The dipole moment μ_z of phosphaethyne from density matrices under an energy cap

Phosphaethyne, HCP, is linear, in the order H–C–P along z. It has C–H = 1.08 Å and C–P = 1.54 Å. Ĥ is the Coulomb Hamiltonian of 10 electrons (12 more are frozen) in 9 orbitals: 5σ² 6σ² 7σ² 2π⁴ of Hartree–Fock (RHF) in cc-pVDZ, and the 4 virtual combinations closest to the STO-3G space. Its rounded integrals define a finite-basis problem, not the continuum one. Energies are in mEh, with totals counted from E(RHF) = −379.127 Eh. The Fock levels are 5σ −966 (52% on C), 6σ −725 (48% on C), 7σ −489 (79% on P), 2π −380 (51% on C), 3π 210 (51% on P), 8σ 475 (40% on C) and 9σ 814 (43% on C). Percentages are uncertified weights of orbitals on atoms and, below, of vectors in excitations i → a of the RHF determinant (only the largest are listed).

ψ is the lowest of 1436 ¹A₁ states (in C₂v), and A is the dipole moment μ_z, Σqz over all charges q, about the centre of nuclear charge (in D). Operators are projected on these states. Enclose ⟨A⟩ in ψ by semidefinite programs over the 570 elements of the one- and two-electron density matrices, given the electron number N, the spin S and an upper bound U on the energy. Bounds are rounded outwards. Widths are taken from the printed bounds; other table entries, intermediate steps and diagnostics use unrounded values.

The one-electron matrix of A has the rounded eigenvalues −5.72, −2.33 (×2), −0.7, 3.05, 4.64 (×2), 6.51, 10.67, and the frozen electrons add −16.27. Filling the unrounded ones from either end with 5 pairs gives A₋ = −32.4 ≤ A ≤ A₊ = 42.8. Shell by shell, RHF gives −16.274 (frozen electrons) + 2×2.551 (5σ) + 2×5.457 (6σ) − 2×2.906 (7σ) + 4×1.391 (2π) ≈ −0.51. Every state has ⟨O†O⟩ ≥ 0 for O ~ aa (D), a†a† (Q) and a†a (G), and ⟨O†O + OO†⟩ ≥ 0 for aaa (T1) and a†aa (T2). For O ~ a†a that keep its spin and spatial symmetry, the eigenstate ψ also obeys 12 Brillouin equations ⟨[Ĥ, O]⟩ = 0 (B) and, being the lowest, stability, ⟨[O†, [Ĥ, O]]⟩ ≥ 0 (St). So ⟨A⟩ lies between the extremes of A over all density matrices that pass these tests and have ⟨Ĥ⟩ ≤ U; no gap is needed. With U = −121.81, from full CI, verified dual solutions give these intervals, whose widths are in units of 0.109, the distance from RHF's −0.506 to the uncertified true −0.397:
conditions | largest block | seconds | energy ≥ | ⟨A⟩ | width
D and occupations ≤ 2 | 21 | 0.94 | −4475 | [−27.0, 33.6] | 560
DQ | 21 | 0.93 | −842 | [−10.2, 15.9] | 240
DQG | 33 | 2.4 | −142 | [−2.8, 2.0] | 44
DQG + B | 33 | 2.2 | −142 | [−1.0, 0.4] | 13
DQG + T1 + T2 | 245 | 89 | −122.75 | [−1.0, 0.2] | 11
DQG + T1 + T2 + B | 245 | 86 | −122.75 | [−0.51, −0.28] | 2.1

B removes 71% of the DQG width. It cannot raise the energy bound, since the relaxed set is closed under orbital rotations. T1 and T2 take the distance from that bound to U from 20.19 to 0.94, for which a square-root law predicts a width of 4.8×√(0.94/20.19) ≈ 1.0; it is 1.2. Keeping occupations between 0 and 2, DQG + B gives [−1.2, 0.4] without D, [−1.3, 0.9] without Q and [−6.9, 13.6] without G.

On states of this N and S, with the squares O†O sorted by O's spin, the DQG certificates read, with rounded multipliers, A + 2.8 ⪰ 0.0583(U − Ĥ) + squares, whose mean in ψ includes 65% from singlet G, 16% from triplet G and 11% from singlet Q; and 2.0 − A ⪰ 0.0595(U − Ĥ) + squares, whose mean in ψ includes 67% from singlet G, 14% from triplet G and 12% from singlet Q. DQG's extreme one-electron density matrices (uncertified) differ most in:
element | of A | at the minimum | in ψ | at the maximum
2π–3π | 3.47 | −0.109 | 0.007 | 0.110
7σ–8σ | 2.83 | −0.062 | 0.009 | 0.115
6σ–8σ | 1.68 | −0.066 | −0.003 | 0.041
6σ–9σ | 0.84 | −0.032 | 0.009 | 0.058
The minimum has |⟨[Ĥ, O]⟩| = 220 for the rotation of 2π into 3π, and a violated doublet T2 condition, led by a†(2π) a(2π) a(3π). The maximum has |⟨[Ĥ, O]⟩| = 210 for the rotation of 2π into 3π, and a violated doublet T2 condition, led by a†(2π) a(2π) a(3π).

Looser caps give these intervals, beside the extremes over genuine states under the same cap:
cap U | all ¹A₁ states (uncertified) | DQG | DQG + B | DQG + B + St
none | – | [−32.4, 42.8] | [−28.7, 40.7] | [−13.4, 18.9]
0 (RHF) | [−6.2, 5.5] | [−6.6, 6.1] | [−2.5, 2.0] | [−2.5, 2.0]
−111.6 (CISD) | [−2.1, 1.3] | [−3.3, 2.6] | [−1.1, 0.5] | [−1.1, 0.5]
−121.81 (full CI) | [−0.424, −0.369] | [−2.8, 2.0] | [−1.0, 0.4] | [−1.0, 0.4]

Under the RHF and CISD caps, DQG + B gives a narrower interval than perfect knowledge of which density matrices belong to states would. With no cap, B and St leave 43% of DQG's interval, and B alone 92%. ⟨A⟩ is negative, as DQG + T1 + T2 + B is the first to prove, so that the P end is the negative one.